A Landau-level droplet of nine spin-polarized fermions at L = 52 with second-level Coulomb repulsion: bounds from smaller clusters

Nine spin-polarized fermions in the plane are restricted to one Landau level, with orbitals of angular momentum 0, 1, 2, … and total angular momentum L = 52, which leaves 201 states. A pair of relative angular momentum m (odd) has the energy V_m = [(2m − 1)!!/(2m)!!] (8m − 3)(8m − 11)/[16(2m − 1)(2m − 3)], which is 1/r in the n = 1 level, scaled. Bound the least interaction energy E.

Bounds are rounded outwards (lower ones down, upper ones up), the certificate's constant down, and the first term of each S(x) up. Gaps come from the printed numbers.

The energy is Σ V_m n_m, where n_m ≥ 0 is the mean number of pairs with that m, so conditions on the n_m bound it from below. The m of the 36 pairs sum to 9/2 times the part of L that isn't in the centre of mass, so Σ m n_m ≤ 9·52/2 = 234, a mean m ≤ 13/2. The optimum, on the convex hull of V_m, is n₅ = 9 and n₇ = 27, with V₅ = 1073/4096 and V₇ ≈ 0.2184, so E ≥ 9·(1073/4096) + 27·0.2184 → 8.25.

The guiding-centre structure factor at wave number √x is a mean square. Averaged over directions, that says S(x) = 4.5 exp(x/2) + Σ n_m L_m(x) ≥ 0, with Laguerre's L_m. With the first term rounded up, that optimum has S(0.5) ≈ 5.78 + 9·(−0.446) + 27·(−0.518) ≈ −12.2. Imposing it at 19 points up to x = 5 gives 9.92, at n₁ ≈ 9.18, n₅ ≈ 10.14, n₉ ≈ 5.72, n₁₁ ≈ 9.91 and n₁₃ ≈ 1.05 (rounded afterwards). The rounded certificate is V_m ≥ 0.4195 − 0.0183 m + 0.144 L_m(0.5) + 0.000854 L_m(2.5) + 0.000891 L_m(5) for m = 1, 3, …, 51, so E ≥ 36·0.4195 − 0.0183·234 − 0.144·5.78 − 0.000854·15.71 − 0.000891·54.83 ≥ 9.92.

Clusters give another bound. Let e_k(M) be the least energy of k particles with angular momentum M. Any k of the nine have the same energy per pair as the whole, and a mean internal M ≤ 52(k − 1)/8, so the lower convex hull of e_k over all M ≤ 52 bounds that energy. Only M near the mean are listed, but the hull also takes in the others, bounded by diagonalization or by the hull for k − 1.
k = 3, mean M ≤ 13: for M = 8 to 18, e₃ ≥ 0.9849, 0.8801, 0.8801, 0.8495, 0.7437, 0.7437, 0.7316, 0.6518, 0.6518, 0.6419, 0.5885. The hull rests on M = 12 and 15, so E ≥ (36/3)·[(2/3)·0.7437 + (1/3)·0.6518] ≥ 8.55.
k = 4, mean M ≤ 39/2: for M = 15 to 24, e₄ ≥ 1.8069, 1.7238, 1.6782, 1.5858, 1.5858, 1.5417, 1.5102, 1.4134, 1.4134, 1.388. The hull rests on M = 18 and 22, so E ≥ (36/6)·[(5/8)·1.5858 + (3/8)·1.4134] ≥ 9.12.
k = 5, mean M ≤ 26: for M = 21 to 31, e₅ ≥ 2.9936, 2.9096, 2.8179, 2.7761, 2.697, 2.6742, 2.6184, 2.5606, 2.5345, 2.4551, 2.4479. The hull rests on M = 25 and 30, so E ≥ (36/10)·[(4/5)·2.697 + (1/5)·2.4551] ≥ 9.53.

From above, the best single configuration, in the orbitals 0, 3, 4, 5, 6, 7, 8, 9, 10, has n₁, n₃, …, n₁₅ ≈ 7.30, 6.99, 5.22, 4.03, 3.56, 3.44, 2.56, 1.65 and, from all its unrounded n_m, E ≤ 10.25. Diagonalization gives 6.92, 6.88, 5.56, 4.51, 3.68, 3.03, 2.38, 1.61 and E ≤ 10.17.
bound | largest matrix | E ≥ | gap/10.17 | time
pairs | 1 | 8.25 | 19% | –
pairs and S(x) | 1 | 9.92 | 2.5% | 20 ms
k = 3 | 27 | 8.55 | 16% | 10 ms
k = 4 | 150 | 9.12 | 10% | 40 ms
k = 5 | 1115 | 9.53 | 6.3% | 1 s

For L = 49 to 54, the best of these methods, rerun at each L, put E in [10.17, 10.45], [10.09, 10.35], [10.01, 10.28], [9.92, 10.17], [9.84, 10.11], [9.76, 9.97].